14 s and d bosons between the U(5), O(6) and SU(3) limits: the lowest L = 4 level

In the interacting boson model of a nucleus, 14 bosons occupy one s and five d states. With n_d the number of d bosons, d̃_m = (−1)^m d_(−m) and T_k = [d† × d̃] coupled to rank k,
H = 30 n_d − Q·Q + 5 T₄·T₄, Q = d†s + s†d̃ − 0.8 (√7/2) T₂,
in units of the quadrupole strength. Bound E, the lowest energy with angular momentum L = 4.

Bounds are rounded outwards (lower ones down, upper ones up), and gaps come from the printed numbers. In the pair matrices, diagonal elements are rounded down, and the others away from zero.

Q = 0.2 Q′ + 0.8 Q″ mixes generators of O(6) and SU(3), so Q·Q = 0.2 Q′·Q′ + 0.8 Q″·Q″ − 0.28 T₂·T₂. In the labels σ of O(6) and τ of O(5), Q′·Q′ = σ(σ + 4) − τ(τ + 3), while Q″·Q″ = C/2 − 3L(L + 1)/8 with the SU(3) Casimir C = λ² + μ² + λμ + 3λ + 3μ, and T₂·T₂ = [4n_d(n_d + 5) − 4τ(τ + 3) + L(L + 1)]/14. Also T₄·T₄ = 18n_d(n_d + 5)/35 − [3τ(τ + 3) + L(L + 1)]/14. So at L = 4, H = f − 0.2 σ(σ + 4) − 0.4 C, with f = (1514/35) n_d + (464/175) n_d² − (333/350) τ(τ + 3) − 26/35, and E is at least the sum of the parts' minima. This L allows τ = 2, 3, 4, 5, 6, … with n_d = τ, τ + 2, …, and f is least at n_d = 2, τ = 2. With σ ≤ 14 and C ≤ 28·31 (at λ = 28, μ = 0), E ≥ 15201/175 − 50.4 − 347.2 ≥ −310.74. The first two parts both conserve τ, and together are tridiagonal in n_d, since σ(σ + 4) = 14·18 − P†P with P = d̃·d̃ − s². At τ = 2 the diagonal is (11001/175, 30869/175, 55009/175, 83421/175, 23221/35, 153061/175, 194289/175) and the off-diagonal −0.2·(√2376, √3960, √4368, √3600, √2040, √456), with no eigenvalue below 62.02. Next, τ = 3 has none below 106.59, τ = 4 none below 154.99 and τ = 5 none below 207.19, nor do the remaining τ. So E ≥ 62.02 − 347.2 ≥ −285.18.

H is also a sum over 91 pairs, once one-body terms are shared among 13 partners. On the pair states (s², d²) of spin 0, (sd, d²) of spin 2 and d² of spin 4, the pair Hamiltonian, rounded so that its lowest eigenvalues can only fall, is [−0.7693, −4.4722; −4.4722, 21.4338], [0.4523, 2.9934; 2.9934, 11.2967] and 5.1767, with lowest eigenvalues ≥ −1.6363, −0.3192 and 5.1767. So E ≥ 91·(−1.6363) ≥ −148.91. Fixing ⟨L·L⟩ = 20 gives −113.89. That optimum is no state, since its unrounded moments give ⟨|d†s − s†d̃|²⟩ ≈ −43 and ⟨T₃·T₃⟩ ≈ −2.7.

Squares of one-body operators can't be negative, so they can be subtracted from H first, as can any multiple of L·L − 20, which vanishes in this sector. The best choice, rounded, is O₁†·O₁ + 0.695 (L·L − 20), with O₁ = −0.35 d†s + 0.8 s†d̃ + 0.26 (√7/2) T₂. The pair matrices become [−0.7108, −3.22; −3.22, 28.9317], [−0.5837, 2.7745; 2.7745, 14.9119] and −1.0564, with lowest eigenvalues ≥ −1.0566, −1.0655 and −1.0564. So E ≥ 91·(−1.0655) ≥ −96.97. Unrounded, the bound is −96.28. Reoptimized, it falls to −106.12 without the squares of rank 2, while any other one kind can be left out to these digits.

The lowest L = 4 states of the three symmetry limits, and diagonalization (508 states), give upper bounds. The relaxations' moments are uncertified.
source | bound on E | ⟨n_d⟩ | ⟨n_d²⟩ | ⟨Q·Q⟩ | ⟨T₄·T₄⟩
U(5) vibrator | ≤ −34.73 | 2.00 | 4.00 | 112.88 | 3.63
O(6) γ-soft rotor | ≤ 106.08 | 6.40 | 44.54 | 264.89 | 35.79
SU(3) rotor | ≤ 205.40 | 9.11 | 86.23 | 373.25 | 61.06
diagonalization | ≤ −80.83 | 3.11 | 11.26 | 222.30 | 9.61
with squares (30 ms) | ≥ −96.28 | 1.77 | 9.88 | 183.19 | 6.75
pairs and L·L (20 ms) | ≥ −113.89 | 0.95 | 13.33 | 183.37 | 8.18
So −96.28 ≤ E ≤ −80.83, with the lower bound from the unrounded squares, which aren't printed. Relative to the quadrupole energy 222.30, the gaps are 103% for the separate Casimirs, 92% for the tridiagonal bound, 15% for pairs with ⟨L·L⟩ fixed and 7.0% with squares. Those last two fix only the mean of L·L, and mixing 5/203 of the true L = 28 level into the L = 0 one meets that at the energy (5/203)·471.08 + (198/203)·(−108.07) ≈ −93.81, which no positivity condition could exclude.

Two lower bounds and the upper bound, for even L up to 8:
L | tridiagonal | with squares | E ≤
0 | −362.02 | −110.07 | −108.07
2 | −325.39 | −105.97 | −97.37
4 | −285.18 | −96.28 | −80.83
6 | −241.42 | −80.91 | −59.09
8 | −194.15 | −59.83 | −32.53
E(2) − E(0) lies between 2.10 and 12.70, and the ratio [E(4) − E(0)]/[E(2) − E(0)] between 1.08 and 12.98.